Ising triangular prism of six spins with a mode that reaches two spins

With Pauli matrices X, Y, Z, and no cut-off on the quanta, whose energy is the unit,
H = h + a†a + gV(a + a†), g = 0.4,
h = 0.5(X₁ + X₂ + X₃ + X₄ + X₅ + X₆) + Z₁Z₂ + Z₁Z₃ + Z₁Z₄ + Z₂Z₃ + Z₂Z₅ + Z₃Z₆ + Z₄Z₅ + Z₄Z₆ + Z₅Z₆,
V = Z₂ + Z₄.
Enclose the lowest energy E.

Bounds are rounded outwards (lower ones down, upper ones up). Gaps come from the printed numbers.

h has the lowest level −5.905. With |A|² = A†A, dropping |a + gV|² leaves h − 0.16V² ≥ −6.413, where
V² = 2 + 2Z₂Z₄.
The bound ignores the commutators
C = [h, V] = −i(Y₂ + Y₄),
D = [V, C] = −2(X₂ + X₄),
C†C = 2 + 2Y₂Y₄.

Eigenstates have ⟨[H, Va]⟩ = ⟨(C − V)a − gV²⟩ = 0. Adding cg times this and its adjoint turns the square into |a + g(1 − c)V − gcC|², and leaves h − g²[(1 + c²)V² − c(1 − c)D + c²C†C]. Its lowest level, a lower bound on E for any c, is at least −6.407 at c = 0.03, −6.404 at 0.05, −6.400 at 0.1, −6.402 at 0.15 and −6.410 at 0.2 (near the best of eleven values tried, 30 ms in all). For c = 0.1 the operator is
h − 0.1616V² + 0.0144D − 0.0016C†C = −0.3264 + 0.5(X₁ + X₃ + X₅ + X₆) + 0.4712(X₂ + X₄) + Z₁Z₂ + Z₁Z₃ + Z₁Z₄ + Z₂Z₃ + Z₂Z₅ + Z₃Z₆ + Z₄Z₅ + Z₄Z₆ + Z₅Z₆ − 0.0032Y₂Y₄ − 0.3232Z₂Z₄.

The adiabatic bound works with the coordinate q = (a + a†)/2 instead. The zero-point energy of an oscillator of frequency κ gives a†a ≥ (1 − κ²)q² − (1 − κ)/2, and what is left can be minimized at each q. The lowest level of h + 0.8qV is concave in q, so it lies above its chords, and its slope is at most 1.6 in size. At q = 0, ±0.2, …, ±1 it is at least −5.905, −6.088, −6.369, −6.667, −6.972, −7.28. With κ = 0.35 the worst piece is −5.74 − 1.54q + 0.8775q² − 0.325, at q ≈ 0.877, so E ≥ −6.741. A finer and wider grid gives −6.740 at κ = 0.35, and a coherent state at q = 0.75 gives E ≤ −6.332.

Ritz gives −6.213 with 1 quantum, −6.322 with 2, −6.3614 with 4 and −6.3628105 with 8. From below, E ≥ x if every 64×64 pivot Fₙ = h + n − x − (n + 1)g²VFₙ₊₁⁻¹V is positive, where a completed square shows Fₙ ≥ n/2 for large n. With that and Ritz at 16 quanta, E is in [−6.3628108, −6.3628107] (0.1 s). Relative to the shift from h's level (≈ 0.458) the gaps are 11% (square), 8.1% (commutator) and 82% (adiabatic).

uncertified means | h | V² | D | C†C
lowest level at c = 0 | −5.85 | 3.53 | 1.56 | 1.82
at c = 0.1 | −5.84 | 3.57 | 1.48 | 1.82
Ritz state, with ⟨a†a⟩ ≈ 0.52 | −5.79 | 3.67 | 1.22 | 1.95

As g varies, with the lower bounds on the left:
g | square | commutator (c) | adiabatic (κ) | E | coherent state
0.1 | −5.932 | −5.931 (0.15) | −6.000 (0.85) | [−5.927, −5.926] | −5.904
0.2 | −6.018 | −6.012 (0.15) | −6.192 (0.65) | [−5.998, −5.997] | −5.933
0.3 | −6.174 | −6.164 (0.15) | −6.438 (0.45) | [−6.137, −6.136] | −6.083
0.4 | −6.413 | −6.400 (0.1) | −6.740 (0.35) | [−6.363, −6.362] | −6.332
0.6 | −7.152 | −7.138 (0.1) | −7.550 (0.15) | [−7.101, −7.100] | −7.091
0.8 | −8.234 | −8.219 (0.05) | −8.664 (0.1) | [−8.191, −8.190] | −8.187